One electron on the bare nuclei of C₄H₄O₂ (SMILES Oc1ccco1)

The 10 nuclei of C₄H₄O₂ are fixed by this idealized Z-matrix, in bohr and degrees:
O1
C2 O1 2.5
C3 C2 2.6 O1 135
C4 C3 2.7 C2 106 O1 180
C5 C4 2.6 C3 106 C2 0
O6 C5 2.55 C4 110 C3 0
H7 O1 1.85 C2 103 C3 180
H8 C3 2.05 C2 126 O1 0
H9 C4 2.05 C3 128 C2 180
H10 C5 2.05 C4 134 C3 180
One nonrelativistic electron in ℝ³ has H = −½Δ − Σ Zᵢ/rᵢ in atomic units. We enclose the deepest levels of this ion, C₄H₄O₂⁴³⁺.

Bounds are rounded outwards (lower ones down, upper ones up). Percentages come from the printed numbers.

Near a nucleus Z, the other 9 attract by Φ + U₁ + U₂ + …, where the multipole Uₗ has the angular mean square (Mₗrˡ)²/(2l+1), so M₁ is the field. Its 1s level should be near e = −Z²/2 − Φ. Distances are shown rounded, but all sums use them unrounded.
O1: Φ = 6/2.5 + 6/4.71 + 6/6.72 + 6/6.44 + 8/4.27 + 1/1.85 + 1/5.57 + 1/8.69 + 1/8.13 ≈ 8.332, so e ≈ −40.332. The fields, 0.96 from C2, 0.44 from O6, 0.29 from H7, 0.27 from C3 and 5 more, combine to M₁ = 1.88; M₂ = 0.492 and M₃ = 0.211.
C2: Φ = 8/2.5 + 6/2.6 + 6/4.23 + 6/4.13 + 8/2.56 + 1/3.43 + 1/4.15 + 1/6.23 + 1/6.02 ≈ 12.366, so e ≈ −30.366. The fields, 1.3 from O1, 1.2 from O6, 0.89 from C3, 0.35 from C5 and 5 more, combine to M₁ = 0.792; M₂ = 0.825 and M₃ = 0.381.
C3: Φ = 8/4.71 + 6/2.6 + 6/2.7 + 6/4.23 + 8/4.22 + 1/5.99 + 1/2.05 + 1/4.28 + 1/6.27 ≈ 10.588, so e ≈ −28.588. The fields, 0.89 from C2, 0.82 from C4, 0.45 from O6, 0.36 from O1 and 5 more, combine to M₁ = 1.73; M₂ = 0.528 and M₃ = 0.232.
C4: Φ = 8/6.72 + 6/4.23 + 6/2.7 + 6/2.6 + 8/4.22 + 1/7.49 + 1/4.28 + 1/2.05 + 1/4.29 ≈ 10.122, so e ≈ −28.122. The fields, 0.89 from C5, 0.82 from C3, 0.45 from O6, 0.33 from C2 and 5 more, combine to M₁ = 1.75; M₂ = 0.508 and M₃ = 0.223.
C5: Φ = 8/6.44 + 6/4.13 + 6/4.23 + 6/2.6 + 8/2.55 + 1/6.53 + 1/6.23 + 1/4.15 + 1/2.05 ≈ 10.599, so e ≈ −28.599. The fields, 1.2 from O6, 0.89 from C4, 0.35 from C2, 0.33 from C3 and 5 more, combine to M₁ = 1.89; M₂ = 0.589 and M₃ = 0.293.
O6: Φ = 8/4.27 + 6/2.56 + 2×6/4.22 + 6/2.55 + 1/4.03 + 2×1/6.19 + 1/3.91 ≈ 10.246, so e ≈ −42.246. The fields, 0.92 from C5, 0.92 from C2, 0.44 from O1, 0.34 from C4 and 5 more, combine to M₁ = 1.83; M₂ = 0.547 and M₃ = 0.235.

Cutting space into disjoint balls and their exterior, with Neumann conditions, lowers every level. For a nucleus alone in a ball of radius d, the slopes of hydrogen's regular s and p solutions at Zd give floors, in units of Z²: O (d = 0.7) has its first two levels above −0.503×64 and −0.181×64; C (d = 0.8) has its first two levels above −0.509×36 and −0.193×36; H (d = 0.6) has no level under −2.557. In O6's ball the others attract by at most Σ Z/(distance − 0.7) ≈ 8/3.57 + 6/1.86 + 2×6/3.52 + 6/1.85 + 1/3.33 + 2×1/5.49 + 1/3.21, which rounds up to 13.2. The exterior's potential is harmonic, so it is lowest on some ball's surface. For each ball, here are that attraction, the floors under its first two levels, and the floor under the potential on its surface.
ball | others | first | second | surface
O1 | 10.5 | −42.7 | −22.1 | −22.0
C2 | 17.2 | −35.6 | −24.2 | −24.7
C3 | 14.1 | −32.5 | −21.1 | −21.6
C4 | 13.5 | −31.9 | −20.5 | −21.0
C5 | 14.4 | −32.8 | −21.4 | −21.9
O6 | 13.2 | −45.4 | −24.8 | −24.7
H7 (the worst H) | 14.3 | −16.9 | – | −16.0
So at most 6 levels lie under ρ = −24.8, set by O6's second level, and the ground energy is at least −45.4, against −968 for the united atom.

With that count, Temple's lower bound lies about σ²/(−24.8 − e) under the energy of a trial function with variance σ². A plain 1s has σ² ≈ M₁²/Z² + 9M₂²/2Z⁴ + 45M₃²/Z⁶. The factor 1 + Σ Uₗ(1/(lZ²) + r/((l+1)Z)), over l ≤ L, cancels those multipoles and gains about 9M₁²/4Z⁴ + 15M₂²/2Z⁶ + 525M₃²/8Z⁸.
O1: σ² ≈ 1.88²/64 + 0.492²/910 + 0.211²/5825 ≈ 0.055, and with every remainder bounded it is at most 0.056, costing 0.056/15.5 = 0.0036. Polarizing gains 0.0019 + 6.9×10⁻⁶ + 1.7×10⁻⁷, and leaves σ² ≤ 0.00041, 4.2×10⁻⁵, 3.1×10⁻⁵ for L = 1, 2, 3.
C2: σ² ≈ 0.792²/36 + 0.825²/288 + 0.381²/1037 ≈ 0.020, and with every remainder bounded it is at most 0.021, costing 0.021/5.57 = 0.0038. Polarizing gains 0.0011 + 0.00011 + 5.7×10⁻⁶, and leaves σ² ≤ 0.0028, 0.00020, 4.2×10⁻⁵ for L = 1, 2, 3.
C3: σ² ≈ 1.73²/36 + 0.528²/288 + 0.232²/1037 ≈ 0.084, and with every remainder bounded it is at most 0.085, costing 0.085/3.79 = 0.022. Polarizing gains 0.0052 + 4.5×10⁻⁵ + 2.1×10⁻⁶, and leaves σ² ≤ 0.0017, 0.00031, 0.00024 for L = 1, 2, 3.
C4: σ² ≈ 1.75²/36 + 0.508²/288 + 0.223²/1037 ≈ 0.086, and with every remainder bounded it is at most 0.087, costing 0.087/3.32 = 0.026. Polarizing gains 0.0053 + 4.1×10⁻⁵ + 1.9×10⁻⁶, and leaves σ² ≤ 0.0016, 0.00031, 0.00025 for L = 1, 2, 3.
C5: σ² ≈ 1.89²/36 + 0.589²/288 + 0.293²/1037 ≈ 0.10, and with every remainder bounded it is at most 0.11, costing 0.11/3.80 = 0.029. Polarizing gains 0.0062 + 5.6×10⁻⁵ + 3.4×10⁻⁶, and leaves σ² ≤ 0.0021, 0.00046, 0.00035 for L = 1, 2, 3.
O6: σ² ≈ 1.83²/64 + 0.547²/910 + 0.235²/5825 ≈ 0.053, and with every remainder bounded it is at most 0.053, costing 0.053/17.4 = 0.0030. Polarizing gains 0.0018 + 8.6×10⁻⁶ + 2.2×10⁻⁷, and leaves σ² ≤ 0.00040, 3.9×10⁻⁵, 2.6×10⁻⁵ for L = 1, 2, 3.

Lehmann's method treats the 6 functions together: if (H−λ)(H−ρ) is negative on the span of m of them, m levels lie between λ and ρ. Terms between sites are bounded by Cauchy–Schwarz. This and Ritz's upper bounds take 0.8 s of interval arithmetic. The table has each level's enclosure without polarization, its widths before rounding as L grows, and the best enclosure.
level | near | L=0 | widths at L=1, 2, 3 | best | width/Φ
1 | O6 | [−42.2490, −42.2458] | 2×10⁻⁵, 2×10⁻⁶, 1×10⁻⁶ | [−42.247748, −42.247746] | 2×10⁻⁵%
2 | O1 | [−40.3352, −40.3315] | 3×10⁻⁵, 2×10⁻⁶, 2×10⁻⁶ | [−40.333505, −40.333503] | 2×10⁻⁵%
3 | C2 | [−30.3695, −30.3658] | 0.0005, 4×10⁻⁵, 8×10⁻⁶ | [−30.367073, −30.367063] | 8×10⁻⁵%
4 | C5 | [−28.627, −28.599] | 0.0005, 0.0001, 9×10⁻⁵ | [−28.60577, −28.60568] | 0.0008%
5 | C3 | [−28.611, −28.588] | 0.0004, 8×10⁻⁵, 6×10⁻⁵ | [−28.59371, −28.59364] | 0.0007%
6 | C4 | [−28.149, −28.122] | 0.0005, 9×10⁻⁵, 7×10⁻⁵ | [−28.12778, −28.12770] | 0.0008%

The O levels spread over at least 1.91, from O6 up to O1. The C levels spread over at least 2.23, from C2 up to C4. To more digits C5's e is in [−28.5993917, −28.5993916], so level 4 lies between 0.00628 and 0.00638 below it. The balls' −45.4 was 7.5% too low.